Spin- and valley-polarized electrons in graphene's n = 1 Landau level at ν = 1/9 with Coulomb repulsion: bounds in the thermodynamic limit

Spin- and valley-polarized electrons are restricted to graphene's n = 1 Landau level of the infinite plane, at filling ν = 1/9. In units of the magnetic length ℓ and e²/ℓ, the potential's Fourier transform is 2πf(q)/q with f = 1, the level's form factor is F(q) exp(−q²/4) with F = 1 − (1/4) q², and a uniform background cancels the q = 0 term. Bound e, the least energy per particle of a translation-invariant state.

Bounds are rounded outwards (lower ones down, upper ones up). Gaps come from the printed numbers.

A full level has the exchange energy −X, with X = ½∫ f F² exp(−q²/2) dq ≈ 0.430827 (rounded up), and uniform Hartree–Fock has e₀ = −νX ≈ −0.04787. Fourier components b_G of the local filling add Σ b_G² U(G)/(2ν), where U is the direct minus the exchange potential. These periodic states (the crystals are triangular), averaged over translations, bound e from above. Each shows its first shells with |b_G| > 0.002, with U at the unrounded G, and r collects the other shells and the rounding.
Stripes of wave number 1, G ≈ 1.00, 2.00, 3.00: e₀ + (9/2)·[2·0.109²·(−0.414) + 2·0.102²·(−0.579) + 2·0.092²·(−0.388) + r] ≤ −0.203, with r ≈ −0.0061.
Electron crystal, G ≈ 0.90, 1.56, 1.80: e₀ + (9/2)·[6·0.091²·(−0.298) + 6·0.061²·(−0.630) + 6·0.050²·(−0.612) + r] ≤ −0.24388, with r ≈ −0.005507.
Two-electron bubbles, G ≈ 0.63, 1.10, 1.27: e₀ + (9/2)·[6·0.090²·0.229 + 6·0.057²·(−0.497) + 6·0.044²·(−0.584) + r] ≤ −0.107, with r ≈ −0.008.
Three-electron bubbles, G ≈ 0.52, 0.90, 1.04: e₀ + (9/2)·[6·0.090²·0.640 + 6·0.057²·(−0.298) + 6·0.043²·(−0.448) + r] ≤ 0.006, with r ≈ −0.0084.

The pair projector on relative angular momentum m has the Fourier transform 4π L_m(q²) exp(−q²/2), with Laguerre's L_m. A positive-definite interaction costs at least its Hartree energy less its self-energy, which for that projector is ν − (−1)^m per particle. Pairs with even m don't occur, so their energies can be changed freely, and the others can be lowered. So add any pair energies w_m with w_m ≤ 0 for odd m and P(q) = f F² + 2q Σ w_m L_m(q²) ≥ 0 for q ≥ 0. Then e ≥ −X − (8/9) Σ_even w_m + (10/9) Σ_odd w_m.
With w₀, …, w₂ = −0.172, −0.087, 0, Σ w_m L_m(x) = −0.259 + 0.087 x, at x = q². An exact root count shows P ≥ 0, with a local minimum of 0.0017 at q ≈ 1.50. So e ≥ −0.430827 + (−8/9)·(−0.172) + (10/9)·(−0.087) ≥ −0.37461.
With w₀, …, w₈ = −0.3996, −0.2139, −0.1171, −0.0532, −0.0265, −0.0136, −0.0058, −0.0022, 0.0001, Σ w_m L_m(x) = −0.8318 + 0.8311 x − 0.7021 x²/2! + 0.4826 x³/3! − 0.2515 x⁴/4! + 0.089 x⁵/5! − 0.0184 x⁶/6! + 0.0014 x⁷/7! + 0.0001 x⁸/8!, at x = q². An exact root count shows P ≥ 0, with local minima of 0.00023 at q ≈ 0.99, 0.0012 at q ≈ 1.97, 0.020 at q ≈ 3.05 and 3.8 at q ≈ 4.32. So e ≥ −0.430827 + (−8/9)·(−0.5489) + (10/9)·(−0.2829) ≥ −0.25725.

The table gives nearly the best such bound, with w_m to six places, as more m are used, so its rows are separate certificates that can beat the more coarsely rounded working above. It also describes the dual optimum (uncertified): the rings where P = 0, which carry all its structure factor, and its pairs per particle in each channel, which would be 2/9 without correlations.
m ≤ | e ≥ | gap | first rings, q | pairs, m = 1, 3, … | time
0 | −0.43083 | 95% | – | – | 80 ms
2 | −0.37412 | 66% | 1.50 | 0 | 0.3 s
4 | −0.28664 | 22% | 1.20, 2.67 | 0, 0 | 0.5 s
6 | −0.26529 | 11% | 1.06, 2.22, 3.60 | 0, 0, 0 | 0.2 s
8 | −0.25649 | 6.4% | 0.98, 1.97, 3.08 | 0, 0, 0, 0 | 0.3 s
12 | −0.25086 | 3.6% | 0.92, 1.73, 2.58 | 0, 0, 0, 0 | 0.2 s
20 | −0.25013 | 3.2% | 0.90, 1.66, 2.43 | 0, 0, 0, 0 | 0.7 s
32 | −0.25002 | 3.1% | 0.90, 1.64, 2.22 | 0, 0, 0, 0 | 2 s
So −0.25002 ≤ e ≤ −0.24388, with the lower bound from the row m ≤ 32, whose own certificate isn't printed. Gaps are shares of e₀ − (−0.24388) = 0.19601, and include the trial state's error.

Other fillings, with m ≤ 20:
ν | e ≥ | e ≤ | best state tried
1/6 | −0.29917 | −0.28684 | electron crystal
1/4 | −0.35241 | −0.32630 | electron crystal
1/3 | −0.38900 | −0.34623 | electron crystal
2/5 | −0.40805 | −0.35440 | electron crystal
1/2 | −0.42616 | −0.36133 | electron crystal